Sum-rule bounds on the polarizability of HgH₂

HgH₂ is linear, in the order H–Hg–H along z. It has Hg–H = 1.66 Å. Ĥ is the Coulomb Hamiltonian of 4 electrons (18 more are frozen) in 4 orbitals: 3σg² 2σu² of Hartree–Fock (RHF) in def2-TZVPD (whose core potential replaces a further 60 electrons, not counted in the labels), and the 2 virtual combinations spanning their coupled response to an electric field along z. Its rounded integrals define a finite-basis problem, not the continuum one. Energies are in Eh, with totals counted from E(RHF) = −153.650 Eh. The Fock levels are 3σg −0.462, 2σu −0.396, v₁ 0.156 and v₂ 0.297. Percentages are uncertified weights of vectors in excitations i → a of the RHF determinant (only the largest are listed).

ψ is the lowest of 12 ¹Ag states (in D₂h). An excited state n, at ω above it, has strength s = |⟨n|Z|ψ⟩|², where Z sums the electrons' coordinates. Bound α_zz = 2Σs/ω in atomic units, from the sums m_k = Σsωᵏ, which are expectation values in ψ, and a sharp floor under ω. Bounds are rounded outwards. Widths are taken from the printed bounds; other table entries, intermediate steps and diagnostics use unrounded values.

Z takes ψ into 8 excited ¹B₁u states, as 91% 2σu → v₁ and 6.8% 3σg → v₂. The lowest (96% 2σu → v₁) has ω ≥ Δ = 0.355. Both ψ and Δ come from an untimed diagonalization, and are then verified. The sums are m₀ = 7.02984, m₁ = 2.54757, m₂ = 0.949104 and m₃ = 0.380998. Putting every ω at Δ gives Unsöld's α_zz ≤ 2m₀/Δ = 14.060/0.355 ≈ 39.7. The mean is a₁ = m₁/m₀ = 0.36239, so by convexity α_zz ≥ 14.060/0.36239 ≈ 38.79. With the variance b₁² = m₂/m₀ − a₁² ≈ 0.00368, the worst case is a 2×2 matrix with elements a₁, b₁ and a* that has one level at Δ. That needs a* = 0.355 + 0.00368/(0.36239 − 0.355) ≈ 0.8530, so α_zz ≤ 14.060/(0.36239 − 0.00368/0.8530) ≈ 39.27. From m₃ the true element is a₂ ≈ 1.069, and 14.060/(0.36239 − 0.00368/1.069) > 39.169 is a lower bound again. In general the sums through m_2k fix k Lanczos steps, and α_zz = 2m₀/(a₁ − b₁²/(a₂ − b₂²/…)). As the derivatives of 1/ω alternate in sign, this is too low when cut off after a_k (Gauss), and too high when closed by the a* that puts a pole at Δ (Radau):
k | a_k | b_k | a* | α_zz ≥ | ≤ | width/middle
1 | 0.3624 | 0.06068 | 0.8530 | 38.79 | 39.27 | 1.2%
2 | 1.069 | 0.2813 | 0.7215 | 39.169 | 39.213 | 0.11%
3 | 0.8674 | 0.3185 | 1.050 | 39.2041 | 39.2090 | 0.012%

The 3 steps take 0.1 ms. At k = 2, Gauss puts the rounded strengths 6.979 at 0.357 and 0.051 at 1.074, and Radau 6.868 at 0.355, 0.136 at 0.569 and 0.026 at 1.229. The uncertified spectrum's main lines are 6.87 at 0.355 (96% 2σu → v₁) and 0.119 at 0.537 (93% 3σg → v₂). Radau's pole at Δ gives 99% of its bound, and the real level 99% of α_zz. The upper side has 8.7% of the unrounded slack. The oscillator strengths sum to 2m₁ = 5.10, against 4 active electrons, and Kirkwood's continuum formula 4m₀²/4 = 49.42 is no lower bound here: it exceeds the upper one.

For comparison, coupled Hartree–Fock with all explicit electrons and all of def2-TZVPD gives α_zz = 42.5 (uncertified). At a frequency ν < 0.355, 2/ω becomes 1/(ω − ν) + 1/(ω + ν). At k = 3, the ν² coefficient of α_zz lies in [307.99, 308.38], and α_zz(ν) in:
ν | k = 1 | k = 2 | k = 3
0.11 | [42.73, 43.42] | [43.263, 43.341] | [43.324, 43.336]
0.21 | [58.4, 60.3] | [59.80, 60.12] | [60.036, 60.099]
0.32 | [176, 209] | [197.9, 207.2] | [203.9, 207.0]

Changing Hg–H from 1.66 Å, with new orbitals:
Hg–H | Δ | m₀ | a₁ | b₁ | α_zz at k = 1 | at k = 3
1.40 Å | 0.417 | 5.969 | 0.4247 | 0.0469 | [28.11, 28.33] | [28.2701, 28.2723]
1.90 Å | 0.293 | 8.442 | 0.3007 | 0.0676 | [56.14, 57.13] | [57.0585, 57.0665]
2.20 Å | 0.228 | 10.76 | 0.2403 | 0.0804 | [89.5, 92.9] | [92.578, 92.627]
2.70 Å | 0.159 | 15.07 | 0.1946 | 0.119 | [154, 179] | [176.28, 176.75]

So α_zz rises at each step from 1.40 Å to 2.70 Å.